Spectral gap of a quantum graph with 14 vertices and 20 wires

The wires are AB, AC, BD, CM, EG, FH, FI, GJ, GK, HI, IK, IL, JN, KL of length 1; AE, BE, CH, DF, DL, JK of length 3. The Hamiltonian is −d²/dx², with ψ continuous and outgoing slopes that add up to zero at each vertex, so λ₁ = 0. Bound the gap λ₂. How far does it fall when a wire is cut at its midpoint?

Bounds are rounded outwards (lower ones down, upper ones up). Percentages and ratios come from the printed bounds.

Cutting CM or JN disconnects the graph, so rearrangement compares it only with an interval of the same length 32 (Nicaise): λ₂ ≥ π²/1024 ≥ 0.00963.

From above, take ψ linear on each wire, with A = −7, B = −5, C = −9, D = −3, E = 1, F = 0, G = 6, H = −1, I = 2, J = 10, K = 6, L = 3, M = −10, N = 11.

wire | ℓ | ∫ψ′² | ∫ψ | ∫ψ²
AB | 1 | 4 | −6 | 109/3
AC | 1 | 4 | −8 | 193/3
AE | 3 | 64/3 | −9 | 43
BD | 1 | 4 | −4 | 49/3
BE | 3 | 12 | −6 | 21
CH | 3 | 64/3 | −15 | 91
CM | 1 | 1 | −19/2 | 271/3
DF | 3 | 3 | −9/2 | 9
DL | 3 | 12 | 0 | 9
EG | 1 | 25 | 7/2 | 43/3
FH | 1 | 1 | −1/2 | 1/3
FI | 1 | 4 | 1 | 4/3
GJ | 1 | 16 | 8 | 196/3
GK | 1 | 0 | 6 | 36
HI | 1 | 9 | 1/2 | 1
IK | 1 | 16 | 4 | 52/3
IL | 1 | 1 | 5/2 | 19/3
JK | 3 | 16/3 | 24 | 196
JN | 1 | 1 | 21/2 | 331/3
KL | 1 | 9 | 9/2 | 21
all | 32 | 170 | 2 | 2549/3

With its mean removed, λ₂ ≤ 170/(2549/3 − 2²/32) = 4080/20389 ≤ 0.2002.

On all such functions, ∫ψ′² − 0.18∫ψ² has the diagonal (2.033, 2.033, 2.033, 1.247, 1.247, 2.033, 2.82, 2.033, 3.76, 2.033, 2.973, 2.033, 0.94, 0.94) and the off-diagonals −1.03 for ℓ = 1 and −0.4233 for ℓ = 3. Of its pivots 2.03, 1.51, 1.33, 0.450, 0.074, −2.01, 14.5, 1.95, 2.47, 1.68, 2.53, 1.92, 0.276, 0.105, one is negative, so these functions' gap exceeds 0.18. The rest of a general ψ vanishes at the vertices, adds its energy without a cross term, and costs at least π²/9. By Cauchy–Schwarz, 1/λ₂ ≤ 1/0.18 + 9/π², so λ₂ ≥ 0.1546. Dividing the wires into equal elements, the same two arguments give:

length | nodes | lower | upper | width/upper | time
1 | 26 | 0.1844 | 0.1880 | 1.9% | 3 ms
1/2 | 58 | 0.18491 | 0.18579 | 0.47% | 6 ms
1/4 | 122 | 0.18503 | 0.18525 | 0.12% | 10 ms
1/8 | 250 | 0.185061 | 0.185116 | 0.030% | 50 ms

On a wire of length ℓ, a solution of energy k² is fixed by its end values, which allows an exact count. The number of levels below k² is Σ⌊kℓ/π⌋ plus the number of negative Gaussian pivots of the vertex matrix with diagonal Σ cot kℓ and off-diagonals −1/sin kℓ.

Here every kℓ is below π, so only the pivots count.

k | pivots, A to N | count
0.43019 | 4.65, 3.41, 2.96, 0.813, −1.16, 6.23, 9.17, 3.82, 4.65, 3.67, 5.04, 3.24, 0.510, 0.00014 | 1
0.4302 | 4.65, 3.41, 2.96, 0.812, −1.16, 6.22, 9.17, 3.82, 4.64, 3.67, 5.04, 3.24, 0.510, −2.4×10⁻⁵ | 2

The count alone gives 0.1850634 ≤ λ₂ ≤ 0.1850721, and its lower bound is 19 times the first one.

A cut only removes a constraint, so it cannot raise λ₂. The same count is repeated for each wire that lies on a loop.

cut | trial ψ at its vertices | new λ₂ ≥ | new λ₂ ≤ | change of midpoint
AE | −7, 1 | 0.13531 | 0.13532 | −27%
CH | −9, −1 | 0.10339 | 0.10340 | −44%
BE | −5, 1 | 0.14864 | 0.14865 | −20%
DL | −3, 3 | 0.14201 | 0.14202 | −23%
EG | 1, 6 | 0.074090 | 0.074091 | −60%
GJ | 6, 10 | 0.10548 | 0.10549 | −43%
IK | 2, 6 | 0.14213 | 0.14214 | −23%
JK | 10, 6 | 0.15747 | 0.15748 | −15%
DF | −3, 0 | 0.15658 | 0.15660 | −15%
HI | −1, 2 | 0.15744 | 0.15745 | −15%
KL | 6, 3 | 0.16126 | 0.16127 | −13%
AB | −7, −5 | 0.13233 | 0.13234 | −28%
AC | −7, −9 | 0.085993 | 0.085995 | −54%
BD | −5, −3 | 0.096220 | 0.096222 | −48%
FI | 0, 2 | 0.16873 | 0.16874 | −8.8%
FH | 0, −1 | 0.18206 | 0.18207 | −1.6%
IL | 2, 3 | 0.18042 | 0.18043 | −2.5%
GK | 6, 6 | 0.14216 | 0.14217 | −23%

Among these, the largest fall is 60%, for EG.